Partition function of an Ising spin glass on a wheel of 9 spokes

Spins σ = ±1 on sites a to j have H = −ΣJσσ′ over 18 bonds.
J = 1: ad, af, ag, ai, bc, bj, de, ef, gh, ij
J = −1: ab, ac, ae, ah, aj, cd, fg, hi
Bound ln Z at kT = 2.

Bounds are rounded outwards (lower ones down, upper ones up), and the gaps between them come from the printed numbers.

As a trial state, keep only the tree ab, ac, ah, bj, cd, de, ef, fg, hi. Correlations multiply along it, with t = tanh(1/2) = 0.4621, so the other bonds' J⟨σσ⟩ are: ad via c, t²; ae via cd, −t³; af via cde, t⁴; ag via cdef, −t⁵; ai via h, t²; aj via b, t²; bc via a, t²; gh via fedca, t⁶; ij via hab, −t⁴. Gibbs–Bogoliubov adds (4t² − t³ − t⁵ + t⁶)/T to 10 ln 2 + 9 ln cosh(1/2), so ln Z ≥ 8.384. Retuning the tree's correlations gives 8.628, with ac moving most, to −0.83.

If a random tree contains each bond with probability ρ, then H is the mean of tree models with couplings J/ρ, and convexity bounds ln Z from above. With the two trees
ab, ac, cd, de, ef, fg, gh, hi, ij
ad, ae, af, ag, ah, ai, aj, bc, bj
equally likely, ln Z ≤ 10 ln 2 + 9 ln cosh(1) ≤ 10.836. Over all 5,776 spanning trees, ρ is the effective resistance: 17/38 on ab, ac, ad, ae, af, ag, ah, ai, aj; 21/38 on bc, bj, cd, de, ef, fg, gh, hi, ij. That gives 10.857.

Any n sites can hold Σρ ≤ n − 1, and within that limit the best ρ evens out |J|/ρ. The densest part is the whole graph, with Σ|J| = 18 for nine tree bonds. So ln Z ≤ 10 ln 2 + 9 ln cosh(1) ≤ 10.836, whatever the signs.

Splitting Z by the relative signs of some spins merges them into one, which feels the sum of their fields. Each line bounds one branch's ln Z with its own best ρ, after any constant ΣJσσ′/T among the merged spins.
a = e: field −b − c + 2d + 2f + g − h + i − j; −1/2 + 9 ln 2 + 8 ln cosh(17/16) ≤ 9.596
a = −e: field −b − c + g − h + i − j; 1/2 + 9 ln 2 + 6 ln cosh(11/12) + 2 ln cosh(1/2) ≤ 9.210
a = e = i: field −b − c + 2d + 2f + g − 2h; 8 ln 2 + 3 ln cosh(7/6) + 3 ln cosh(1) + ln cosh(1/2) ≤ 8.6649
a = e = −i: field −b − c + 2d + 2f + g − 2j; −1 + 8 ln 2 + 4 ln cosh(9/8) + 2 ln cosh(1) + ln cosh(1/2) ≤ 7.6611
a = −e = i: field −b − c + g − 2h; 1 + 8 ln 2 + 2 ln cosh(1) + 2 ln cosh(3/4) + 3 ln cosh(1/2) ≤ 8.2897
a = −e = −i: field −b − c + g − 2j; 8 ln 2 + 3 ln cosh(1) + 4 ln cosh(1/2) ≤ 7.3270
a = e = i = g: field −b − c + 2d + f − h; 1/2 + 7 ln 2 + 3 ln cosh(1) + 3 ln cosh(1/2) ≤ 7.0138
a = e = i = −g: field −b − c + 2d + 3f − 3h; −1/2 + 7 ln 2 + 2 ln cosh(3/2) + 3 ln cosh(1) + ln cosh(1/2) ≤ 7.4844
a = e = −i = g: field −b − c + 2d + f + h − 2j; −1/2 + 7 ln 2 + 4 ln cosh(9/8) + 2 ln cosh(1/2) ≤ 6.7205
a = e = −i = −g: field −b − c + 2d + 3f − h − 2j; −3/2 + 7 ln 2 + ln cosh(3/2) + 4 ln cosh(9/8) + ln cosh(1/2) ≤ 6.4559
a = −e = i = g: field −b − c − f − h; 3/2 + 7 ln 2 + 2 ln cosh(3/4) + 4 ln cosh(1/2) ≤ 7.3491
a = −e = i = −g: field −b − c + f − 3h; 1/2 + 7 ln 2 + ln cosh(3/2) + 2 ln cosh(3/4) + 3 ln cosh(1/2) ≤ 7.0844
a = −e = −i = g: field −b − c − f + h − 2j; 1/2 + 7 ln 2 + 3 ln cosh(1) + 3 ln cosh(1/2) ≤ 7.0138
a = −e = −i = −g: field −b − c + f − h − 2j; −1/2 + 7 ln 2 + 3 ln cosh(1) + 3 ln cosh(1/2) ≤ 6.0138
The table sums Z over these branches and those of further splits, giving each its own retuned tree for the lower bound. The spins are picked greedily for the upper bound, in an untimed search. Gaps are relative to ln Z − 10 ln 2, which by enumeration is 2.036.
spins merged | ln Z ≥ | ln Z ≤ | gap | time
ae | 8.764 | 10.115 | 66% | 0.1 s
aei | 8.881 | 9.505 | 31% | 0.1 s
aeig | 8.924 | 9.063 | 6.8% | 0.2 s
aeigc | 8.964 | 8.982 | 0.88% | 0.1 s
aeigcb | 8.967 | 8.968 | 0.049% | 0.05 s

Of nine rings of 3 bonds, ade, aef, afg, agh and aij are frustrated; of nine rings of 4 bonds, abji, acde, aghi and ahij are frustrated. Enumeration gives the levels −12 (×2), −10 (×14), −8 (×36), −6 (×66), … and ln Z = 8.967. Bethe's choice ρ = 1 gives 9.094, which the bounds already show to be too high. At other temperatures, without branching, ln Z is bounded as follows.
T | tree ≥ | exact | reweighted ≤
8 | 7.01 | 7.07 | 7.21
4 | 7.29 | 7.47 | 8.02
1 | 13.34 | 13.56 | 18.86
1/2 | 24.78 | 24.82 | 36.70